Grand potential of free fermions on the NbO net at T = 1

The infinite NbO net has sites A, B and C in each cell (r₁,r₂,r₃). The bonds are A–B, A–B(−1,−1,0), A–C, A–C(−1,0,−1), B–C(0,1,0), B–C(0,0,−1) and their translates, where a bare letter means cell 0. Spinless fermions hop with the one-particle matrix h, whose elements are −1 on every bond, at zero chemical potential. With Boltzmann's constant 1, bound W = −T ln 2 − Ω, where Ω is the grand potential per site.

Bounds are rounded outwards (lower ones down, upper ones up), and the gaps between them come from the printed numbers.

Over h's eigenvalues ε, Ω = ⟨ε⟩/2 − T⟨ln 2cosh(ε/2T)⟩. So W is the mean of g(x) = ln cosh((1/2)√x) over the spectrum of x = h². As a sum of T ln(1 + x/ν²) over Matsubara frequencies ν, g has derivatives of alternating sign. The largest absolute row sum of h is 4, so x ≤ 16.

Summing the squares in a row of hᵏ gives the diagonal of h²ᵏ.
h²: 4×1² = 4; h⁴: 4² + 12×1² = 28; h⁶: 4×7² + 8×2² + 20×1² = 248; h⁸: 28² + 8×12² + 4×10² + 2×4² + 16×3² + 4×2² + 28×1² = 2556.

For k = 0, 1, …, the moments mₖ = ⟨xᵏ⟩ begin 1, 4, 28, 248, 2556, 29064, 352552, 4470288. The means of (16 − x)xᵏ begin 12, 36, 200, 1412, 11832, 112472.

A Gauss, Radau or Lobatto rule replaces the spectrum by a few weighted nodes with the same moments up to order K, fixing none, one or both ends of x's range as nodes. The others are the roots of a polynomial that is orthogonal under the weight which vanishes at those ends. The rule integrates a Hermite interpolant of g, whose remainder has one sign, so rules with a node at 0 give lower bounds and the others upper bounds.
K = 1: Lobatto gives (3/4) g(0) + (1/4) g(16), so W ≥ 0.331.
   Gauss gives g(4), so W ≤ 0.434.
K = 2: Radau gives (3/7) g(0) + (4/7) g(7), so W ≥ 0.399.
   Radau gives (12/13) g(3) + (1/13) g(16) ≈ 0.310 + 0.102, so W ≤ 0.412.
K = 3: Lobatto gives (69/200) g(0) + (729/1175) g(50/9) + (13/376) g(16) ≈ 0 + 0.35727 + 0.04581, so W ≥ 0.4030.
   Gauss, from the roots of 3x² − 34x + 52, gives 0.716777 g((17 − √133)/3) + 0.283223 g((17 + √133)/3) ≈ 0.152214 + 0.253087, so W ≤ 0.4054.
K = 4: Radau, from the roots of 13x² − 205x + 629, gives (173/629) g(0) + 0.5935966 g(4.17213) + 0.1313637 g(11.5971) ≈ 0 + 0.26717 + 0.13691, so W ≥ 0.40408.
   Radau, from the roots of 69x² − 609x + 677, gives 0.593878 g(1.30445) + 0.38600 g(7.5216) + (173/8597) g(16) ≈ 0.091989 + 0.285851 + 0.026663, so W ≤ 0.40451.
K = 5: Lobatto, from the roots of 677x² − 8972x + 23291, gives 0.2466 g(0) + 0.5494453 g(3.543355) + 0.1923492 g(9.709230) + 0.0115973 g(16) ≈ 0 + 0.2141407 + 0.1746946 + 0.0153665, so W ≥ 0.404201.
   Gauss, from the roots of 173x³ − 3296x² + 14807x − 9844, gives 0.45564 g(0.80195) + 0.4621 g(5.616) + 0.082273370 g(12.633934) ≈ 0.044226 + 0.268545 + 0.091510, so W ≤ 0.404281.
K = 6: Radau, from the roots of 2461x³ − 58195x² + 388954x − 687167, gives 0.2190 g(0) + 0.4572314 g(2.802654) + 0.2712534 g(7.423351) + 0.0525248 g(13.4209) ≈ 0 + 0.1443653 + 0.1987358 + 0.0611336, so W ≥ 0.404234.
   Radau, from the roots of 22975x³ − 377701x² + 1436686x − 718433, gives 0.392888 g(0.587586) + 0.477947 g(4.82702) + 0.121520 g(11.0250) + 0.00764545 g(16) ≈ 0.028177 + 0.244114 + 0.121830 + 0.010130, so W ≤ 0.404251.

Gaps are relative to the last row's midpoint, W ≈ 0.404.
K | W ≥ | W ≤ | gap/W
6 | 0.404234 | 0.404251 | 0.0042%
7 | 0.4042401 | 0.4042435 | 0.00084%
8 | 0.40424161 | 0.40424230 | 0.00017%
9 | 0.40424186 | 0.40424201 | 3.7×10⁻⁵%
These rules and 14 exact moments took 0.2 s. The high-temperature series begins 1/2 − 7/48 + 31/360 − 1207/17920 ≈ 0.3729. Over a range of T, K = 8 gives:
T | W ≥ | W ≤
4 | 0.122801 | 0.122802
2 | 0.234032 | 0.234033
1 | 0.404241 | 0.404243
1/2 | 0.58674 | 0.58695
1/4 | 0.7163 | 0.7202

Now reverse the hopping's sign on the bond A–C and its translates.
h²: 4×1² = 4; h⁴: 4² + 12×1² = 28; h⁶: 4×7² + 20×1² = 216.
The moments become 1, 4, 28, 216, 1788, 15624, …, first differing at m₃. With the same K for both models, it takes K = 3 to prove that this raises Ω, by W ≤ 0.4018 against the old bound, W ≥ 0.4030.